Handy–Bessis bounds for a superconducting island with Josephson energy −6 cos φ − 5 cos 2φ

A superconducting island has H = 4n² + V in units of its charging energy e²/2C, with V = −6 cos φ − 5 cos 2φ. The phase φ has period 2π, and n = −i d/dφ counts Cooper pairs, with no cut-off. V has a local minimum of −11.0 at φ = 0; a local minimum of 1.00 at φ = π; local maxima of 5.90 at φ ≈ ±1.88. Bound the lowest level, E₀.

Bounds, including derived ones, are rounded outwards (lower ones down, upper ones up). Widths come from the printed numbers.

The lowest state has no node, so cₜ = ∫ψ cos tφ dφ are the moments of a positive measure. For a test function h, (H − E)h = R with
  R = −4h″ + (−6 cos φ − 5 cos 2φ − E)h.
At E = E₀, ∫Rψ dφ = 0. Taking h = cos tφ gives
  −2.5cₜ₊₂ − 3cₜ₊₁ + [4t² − E]cₜ − 3cₜ₋₁ − 2.5cₜ₋₂ = 0
With c₀ = 1, in terms of E and c₁,
  c₂ = −0.2E − 1.2c₁
  c₃ = −1.2 + 0.24E + 2.04c₁ − 0.4Ec₁
  c₄ = 0.44 − 1.568E + 0.08E² − 11.328c₁ + 0.96Ec₁
  c₅ = (−11130 + 3786E − 120E² + 27131c₁ − 4830Ec₁ + 100E²c₁)/625
  c₆ = (106480 − 148981E + 9080E² − 100E³ − 1072926c₁ + 121440Ec₁ − 1800E²c₁)/3125

Their Toeplitz matrix must be positive. Where that fails, some h has R > 0, which the integral above forbids at E₀. At E = −7,
  h = 2.7 + cos 2φ
  h″ = −4 cos 2φ
  R = 16.4 − 19.2 cos φ + 9.5 cos 2φ − 3 cos 3φ − 2.5 cos 4φ
R is positive, with minimum 1.2 at φ = 0. As h > 0 too, the local energy E + R/h exceeds E, and E₀ > −7 (Barta).
At E = −4.74,
  h = 1941.3 + 2350 cos φ + 843 cos 2φ + 210 cos 3φ + 40 cos 4φ + 6 cos 5φ + cos 6φ
  h″ = −2350 cos φ − 3372 cos 2φ − 1890 cos 3φ − 640 cos 4φ − 150 cos 5φ − 36 cos 6φ
  R = 44.262 − 37.8 cos φ − 2.68 cos 2φ + 16.4 cos 3φ − 8.4 cos 4φ − 19.56 cos 5φ + 30.74 cos 6φ − 18 cos 7φ − 2.5 cos 8φ
R is positive, with minimum 2.5 at φ = 0. Also h > 0, so E₀ > −4.74.
At E = −4.5,
  h = −34 − 50 cos φ − 16 cos 2φ − 4 cos 3φ − cos 4φ
  h″ = 50 cos φ + 64 cos 2φ + 36 cos 3φ + 16 cos 4φ
  R = 37 − 38 cos φ + 6.5 cos 2φ + 14 cos 3φ − 16.5 cos 4φ + 13 cos 5φ + 2.5 cos 6φ
R is positive, with minimum 1.7 at φ ≈ ±0.560. Here h changes sign at φ ≈ ±2.40. Kept only where h < 0, so that hR < 0, the test function is a trial state of energy below E, so E₀ < −4.5.
At E = −4.729,
  h = −1927.7 − 2356 cos φ − 840 cos 2φ − 210 cos 3φ − 40 cos 4φ − 6 cos 5φ − cos 6φ
  h″ = 2356 cos φ + 3360 cos 2φ + 1890 cos 3φ + 640 cos 4φ + 150 cos 5φ + 36 cos 6φ
  R = 51.9067 − 64.324 cos φ + 24.14 cos 2φ − 8.09 cos 3φ + 1.34 cos 4φ + 19.626 cos 5φ − 30.729 cos 6φ + 18 cos 7φ + 2.5 cos 8φ
R is positive, with minimum 1.5 at φ ≈ ±1.09. Here h < 0, so the local energy E + R/h is below E, and E₀ < −4.729.
The table has the best bounds found as more moments are used, each with an exactly checked h. Diagonalization guides the search for E. The interval's width is relative to the first excitation energy, E₁ − E₀ ≈ 9.67.

moments up to | largest parity block | E₀ | width | seconds
harmonic 2 | 2 | [−11.1, 6.0] | 1.8 | 0.02
harmonic 4 | 3 | [−6.4, −0.8] | 0.58 | 0.03
harmonic 6 | 4 | [−4.88, −4.58] | 0.031 | 0.04
harmonic 8 | 5 | [−4.7376, −4.7303] | 7.5×10⁻⁴ | 0.04
harmonic 10 | 6 | [−4.734021, −4.733924] | 1.0×10⁻⁵ | 0.05
harmonic 12 | 7 | [−4.73397296, −4.73397218] | 8.1×10⁻⁸ | 0.06

E₀ is concave in the coefficient of cos φ in V, with slope ⟨cos φ⟩. The same method gives E₀ ≥ −5.1442413 at −6.5 and E₀ ≥ −4.3263946 at −5.5. The chords to E₀ ≤ −4.73397218 at −6 put ⟨cos φ⟩ in [0.8151, 0.8206], and diagonalization gives 0.8180.

Perturbation theory about the free island multiplies its lowest state by 1 + h₁ + h₂ + …, with
  h₁ = (24 cos φ + 5 cos 2φ)/16
  h₂ = (7200 cos φ + 1728 cos 2φ + 800 cos 3φ + 75 cos 4φ)/6144
Its partial sums, of the terms as rounded, compare with the best bounds on E₀ as follows.

order | energy term | sum | (sum − nearer bound)/(E₁ − E₀)
0 and 1 | 0 | 0 | 0.49
2 | −169/32 ≈ −5.281 | −5.281 | −0.057
3 | −135/32 ≈ −4.219 | −9.500 | −0.49
4 | ≈ 2.510 | −6.990 | −0.23
5 | ≈ 11.490 | 4.500 | 0.95
6 | ≈ 6.519 | 11.019 | 1.6

Let E* be the lowest level for V = −6 cos φ − 2.5 cos 2φ. With test functions h,
  R = −4h″ + (−6 cos φ − 2.5 cos 2φ − E)h
  −1.25cₜ₊₂ − 3cₜ₊₁ + [4t² − E]cₜ − 3cₜ₋₁ − 1.25cₜ₋₂ = 0
  c₂ = −0.4E − 2.4c₁
  c₃ = −2.4 + 0.96E + 7.96c₁ − 0.8Ec₁
  c₄ = 4.76 − 7.424E + 0.32E² − 52.224c₁ + 3.84Ec₁
At E = −3.72,
  h = 107 + 114 cos φ + 32 cos 2φ + 6 cos 3φ + cos 4φ
  h″ = −114 cos φ − 128 cos 2φ − 54 cos 3φ − 16 cos 4φ
  R = 16.04 − 7.92 cos φ + 2.29 cos 2φ − 3.18 cos 3φ + 9.72 cos 4φ − 10.5 cos 5φ − 1.25 cos 6φ
R is positive, with minimum 2.0 at φ ≈ ±2.39. Also h > 0, so E* > −3.72.
At E = −3.58,
  h = −100 − 114 cos φ − 31 cos 2φ − 6 cos 3φ − cos 4φ
  h″ = 114 cos φ + 124 cos 2φ + 54 cos 3φ + 16 cos 4φ
  R = 22.75 − 21.12 cos φ + 4.27 cos 2φ + 1.02 cos 3φ − 10.83 cos 4φ + 10.5 cos 5φ + 1.25 cos 6φ
R is positive, with minimum 1.3 at φ ≈ ±0.463. Here h < 0, so the local energy E + R/h is below E, and E* < −3.58.
Moments up to harmonic 12 put E* in [−3.65105268, −3.65105263], and E* − E₀ in [1.08291950, 1.08292033].